Width of the second band of the optical superlattice 2.5 cos 6x + 4 cos 10x

An atom on the infinite line has H = −d²/dx² + V with V = 2.5 cos 6x + 4 cos 10x, of period π, in recoil units. Bound the width of band 2, counting the lowest as 1.

Bounds are rounded outwards (lower ones down, upper ones up). Percentages, and bounds on the width for this V, come from the printed numbers.

V is even, so by Floquet theory gap n lies between the levels aₙ and bₙ that grow out of cos nx and sin nx. Band 2 runs from max(a₁, b₁) to min(a₂, b₂), and bounding all four as below shows that these are a₁ and a₂. Adding the amplitudes gives V ≥ v = −6.5.

a₁ is the lowest level among cos x, cos 3x, cos 5x, …, where
V cos x = 1.25 cos 5x + 1.25 cos 7x + 2 cos 9x + 2 cos 11x
V cos 3x = 1.25 cos 3x + 2 cos 7x + 1.25 cos 9x + 2 cos 13x
V cos 5x = 1.25 cos x + 2 cos 5x + 1.25 cos 11x + 2 cos 15x
Twice the mean of f(H − E)g, for f and g up to cos 5x, is the matrix

  [1 − E, 0, 1.25]
  [0, 10.25 − E, 0]
  [1.25, 0, 27 − E]

At E = 0.95 its pivots in Gaussian elimination (exact in sign) are 0.0500, 9.30 and −5.20. As one is negative, min–max gives a₁ < 0.95. On the omitted waves H − E ≥ q² + v − E, where q ≥ 7 is the wave number. So the Schur complement is at least the matrix minus Σ uuᵀ/(q² + v − E), with u each wave's column of couplings. For the lower bound take E = 0.81:

omitted | u | denominator
cos 7x | (1.25, 2, 0) | 49 − 6.5 − 0.81 = 41.69
cos 9x | (2, 1.25, 0) | 81 − 6.5 − 0.81 = 73.69
cos 11x | (2, 0, 1.25) | 121 − 6.5 − 0.81 = 113.69
cos 13x | (0, 2, 0) | 169 − 6.5 − 0.81 = 161.69
cos 15x | (0, 0, 2) | 225 − 6.5 − 0.81 = 217.69

The entries that change are
(1, 1): 0.19 − 1.5625/41.69 − 4/73.69 − 4/113.69 ≈ 0.06306
(1, 2): 0 − 2.5/41.69 − 2.5/73.69 ≈ −0.09389
(1, 3): 1.25 − 2.5/113.69 ≈ 1.22801
(2, 2): 9.44 − 4/41.69 − 1.5625/73.69 − 4/161.69 ≈ 9.29811
(3, 3): 26.19 − 1.5625/113.69 − 4/217.69 ≈ 26.15788

The pivots become 0.0631, 9.16 and 1.88. As none is negative, a₁ ≥ 0.81.

a₂ is the second level among 1, cos 2x, cos 4x, …, where
V × 1 = 2.5 cos 6x + 4 cos 10x
V cos 2x = 1.25 cos 4x + 3.25 cos 8x + 2 cos 12x
V cos 4x = 1.25 cos 2x + 2 cos 6x + 1.25 cos 10x + 2 cos 14x
Up to cos 4x the matrix is

  [−2E, 0, 0]
  [0, 4 − E, 1.25]
  [0, 1.25, 16 − E]

At E = 3.88 its pivots are −7.76, 0.120 and −0.901. As two are negative, a₂ < 3.88. For the lower bound take E = 3.64:

omitted | u | denominator
cos 6x | (2.5, 0, 2) | 36 − 6.5 − 3.64 = 25.86
cos 8x | (0, 3.25, 0) | 64 − 6.5 − 3.64 = 53.86
cos 10x | (4, 0, 1.25) | 100 − 6.5 − 3.64 = 89.86
cos 12x | (0, 2, 0) | 144 − 6.5 − 3.64 = 133.86
cos 14x | (0, 0, 2) | 196 − 6.5 − 3.64 = 185.86

The entries that change are
(1, 1): −7.28 − 6.25/25.86 − 16/89.86 ≈ −7.69974
(1, 3): 0 − 5/25.86 − 5/89.86 ≈ −0.24899
(2, 2): 0.36 − 10.5625/53.86 − 4/133.86 ≈ 0.13401
(3, 3): 12.36 − 4/25.86 − 1.5625/89.86 − 4/185.86 ≈ 12.16641

The pivots become −7.70, 0.134 and 0.515. As only one is negative, a₂ ≥ 3.64.

So 2.69 ≤ a₂ − a₁ ≤ 3.07. With other numbers of waves in each sector:

waves | a₁ | a₂ | uncertainty/width | time
2 | [0.78, 1.01] | [3.51, 4.01] | 26% | 3 ms
3 | [0.81, 0.95] | [3.64, 3.88] | 13% | 3 ms
4 | [0.819, 0.908] | [3.64, 3.87] | 11% | 3 ms
5 | [0.824, 0.858] | [3.666, 3.697] | 2.3% | 3 ms
6 | [0.82579, 0.82590] | [3.666, 3.697] | 1.1% | 3 ms
7 | [0.82579, 0.82590] | [3.66764, 3.66810] | 0.020% | 3 ms
8 | [0.825794, 0.825823] | [3.667660, 3.667714] | 0.0029% | 3 ms
9 | [0.8257951, 0.8258046] | [3.667660, 3.667713] | 0.0022% | 3 ms
10 | [0.8257952, 0.8257976] | [3.6676618, 3.6676637] | 0.00015% | 3 ms

The width therefore lies in [2.8418642, 2.8418685], about 95% of the free value 4 − 1.

A band's Wannier function is centred on x = 0 if its two edges have the same parity, and on π/2 otherwise (Kohn, Zak). Certified with up to 24 waves, and rounded outwards:

band | bottom | top | centre
1 | a₀ ≥ −0.16752 | b₁ ≤ 0.81044 | π/2
2 | a₁ ≥ 0.82579 | a₂ ≤ 3.66767 | 0
3 | b₂ ≥ 3.83170 | b₃ ≤ 7.60705 | 0
4 | a₃ ≥ 10.10254 | b₄ ≤ 15.89141 | π/2

Changing one amplitude:

amplitude of cos 10x | width of band 2
−4 | [2.84, 2.85]
0 | [2.94, 2.95]
2 | [2.89, 2.90]
4 | [2.84, 2.85]
8 | [2.72, 2.73]
12 | [2.58, 2.59]